Whole electrons as constraints: MgH₃⁻ as the Mg–H1 bond stretches, (6e, 7o)

The model geometry is planar D3h, with these bond lengths in Å: each Mg–H 1.81. From there Mg–H1 is set to r = 1.81, 3.6, 4.5 and 5.8 Å, the pieces moving rigidly. At each point H is the Coulomb Hamiltonian of 6 electrons in the 7 active orbitals of a ¹A₁ CASSCF/def2-SVP solution, with 5 inner orbitals (3 a₁, 1 b₁, 1 b₂) kept full. This finite model is defined by its integrals in double precision, and its lower bounds say nothing about the continuum.

The active orbitals are rotated to diagonalize their Löwdin population on one side of the bond, A (Mg, H2 and H3), assigned to A if that exceeds ½, and made natural within each side. At 5.8 Å, A has orbitals 1, 2, 3, 4, 5 and 6 of these (C2v labels), where outer means beyond the valence shells:
1 (a₁): σ(Mg–H2, Mg–H3); H2/H3 1s 62%, Mg 3s 36%
2 (b₂): σ(Mg–H2, Mg–H3); H2/H3 1s 87%, Mg 3p 12%
3 (a₁): on Mg; Mg 3p 47%, Mg 3s 35%
4 (a₁): σ*(Mg–H2, Mg–H3); Mg 3p 39%, H2/H3 1s 27%
5 (b₂): on Mg; Mg 3p 73%, H2/H3 1s 13%, non-valence 14%
6 (b₁): partly outer
7 (a₁): H1 1s

E(r) is H's lowest singlet eigenvalue, in millihartree (mEh) from −201.279 hartree, and the stretching energy is E(5.8 Å) − E(1.81 Å). Do the density-matrix lower bounds share out fractions of an electron, and what does it buy to forbid that?

Energy bounds are rounded outwards (lower ones down, upper ones up). The gaps and percentages that follow come from the printed numbers.

⟨H⟩ is linear in the one- and two-electron density matrices (the moments), so its minimum under conditions that every state obeys is a lower bound, here certified in interval arithmetic. The minimizing moments are called the optimum. With annihilators a, occupations n = a†a and their total N, ⟨B†B⟩ ≥ 0 for any linear combination B of monomials aa (D), a†a† (Q) or a†a (G). For aaa (T1) or a†aa (T2), the three-electron terms cancel in ⟨B†B + BB†⟩ ≥ 0. The moments are spin-invariant, and obey the sum rules ⟨X(N − 6)⟩ = ⟨XS_z⟩ = 0 for X = 1 or a†a.

A count K, meaning a sum of occupations with integer coefficients, has integer eigenvalues, so ⟨(K − j)(K − j − 1)⟩ ≥ 0 for every whole j. This cut is linear in the moments. It says that if ⟨K⟩ has the fractional part f, then K's variance is at least f(1 − f), where G only asks for 0.

Full CI gives a numerically exact trial state Ψ, and a stretching energy of 102.808 mEh. Each lower bound below is followed by its gap to the trial energy, as a share of that. N_A counts the active electrons on A, and is listed by its mean and variance (rounded and uncertified).
r | E ≤ | N_A in Ψ | E ≥ by DQG | its N_A | E ≥ by DQG+T1+T2 | its N_A
1.81 Å | −0.137 | 5.031, 0.386 | −0.988 (0.83%) | 5.031, 0.386 | −0.145 (0.0078%) | 5.031, 0.386
3.6 Å | 62.640 | 4.695, 0.252 | 61.564 (1.0%) | 4.696, 0.251 | 62.627 (0.013%) | 4.695, 0.252
4.5 Å | 86.045 | 4.722, 0.209 | 84.712 (1.3%) | 4.723, 0.208 | 86.027 (0.018%) | 4.722, 0.209
5.8 Å | 102.671 | 4.950, 0.048 | 101.073 (1.6%) | 4.949, 0.048 | 102.644 (0.026%) | 4.950, 0.048
At 5.8 Å neither optimum clearly breaks the cut for N_A, but other counts can still be too sharp.

At 5.8 Å, Ψ has the leading weights |2210001⟩ 0.922, |2200002⟩ 0.048, |1111101⟩ 0.010, |2012001⟩ 0.0047 (digits are occupations), and the mean occupations 1.98, 1.97, 0.95, 0.03, 0.02, 0.00, 1.05. The DQG optimum has 1.97, 1.97, 0.95, 0.03, 0.02, 0.00, 1.05. A search over coefficients 0 and ±1 now adds, at first one at a time, cuts that are violated by over 0.001 (n with no arrow counts both spins). Each line describes the optimum under the cuts above it, only the first few are shown, and a sum marked ≈ was taken before rounding. From DQG, each line's cut is the best of up to six tried.

From DQG, where E ≥ 101.073:
K = n₁↑ + n₂↑ + n₄↓ + n₆↑ has the mean 1.9874 and the variance 0.0096, below 0.9874×0.0126 = 0.0124 (in Ψ, 1.9877 and 0.0133). Imposing ⟨(K − 1)(K − 2)⟩ ≥ 0 gives E ≥ 101.126, with 3.3% of the gap closed.

At 3.6 Å, the orbitals are 1 [σ(Mg–H2, Mg–H3), a₁], 2 [σ(Mg–H2, Mg–H3), b₂], 3 [on Mg, a₁], 4 [σ*(Mg–H2, Mg–H3), a₁], 5 [on Mg, b₂], 6 [partly outer, b₁] and 7 [H1 1s, a₁], with the first 6 on A. Ψ has the leading weights |2210001⟩ 0.636, |2200002⟩ 0.314, |2220000⟩ 0.019, |1111101⟩ 0.0076, and the mean occupations 1.97, 1.97, 0.70, 0.03, 0.02, 0.00, 1.31. The DQG optimum has 1.97, 1.96, 0.70, 0.03, 0.02, 0.00, 1.30.

From DQG, where E ≥ 61.564:
K = n₃↑ + n₅↑ + n₇↑ has the mean 1.0128 and the variance 0.0099, below 0.0128×0.9872 = 0.0126 (in Ψ, 1.0125 and 0.0131). Imposing ⟨(K − 1)(K − 2)⟩ ≥ 0 gives E ≥ 61.606, with 3.9% of the gap closed.

The lower bounds after up to 10 such cuts each, with the share of each gap that the cut for N_A alone closes, and that all of them close (– if the search found none violated by over 0.001 at the start, or there was no gap):
r | DQG and cuts | N_A alone | all cuts | DQG+T1+T2 and cuts | N_A alone | all cuts
1.81 Å | −0.988 (0.83%) | – | – | −0.145 (0.0078%) | – | –
3.6 Å | 61.606 (1.0%) | – | 3.9% | 62.627 (0.013%) | – | –
4.5 Å | 84.802 (1.2%) | – | 6.8% | 86.027 (0.018%) | – | –
5.8 Å | 101.126 (1.5%) | – | 3.3% | 102.644 (0.026%) | – | –

At 5.8 Å, DQG with cuts (1 s, the whole search included) is still looser than DQG+T1+T2 without (1.0 s). In this orbital space the stretching energy is at least 101.073 − (−0.137) = 101.21 mEh by DQG, and at least 102.644 − (−0.137) = 102.781 by DQG+T1+T2.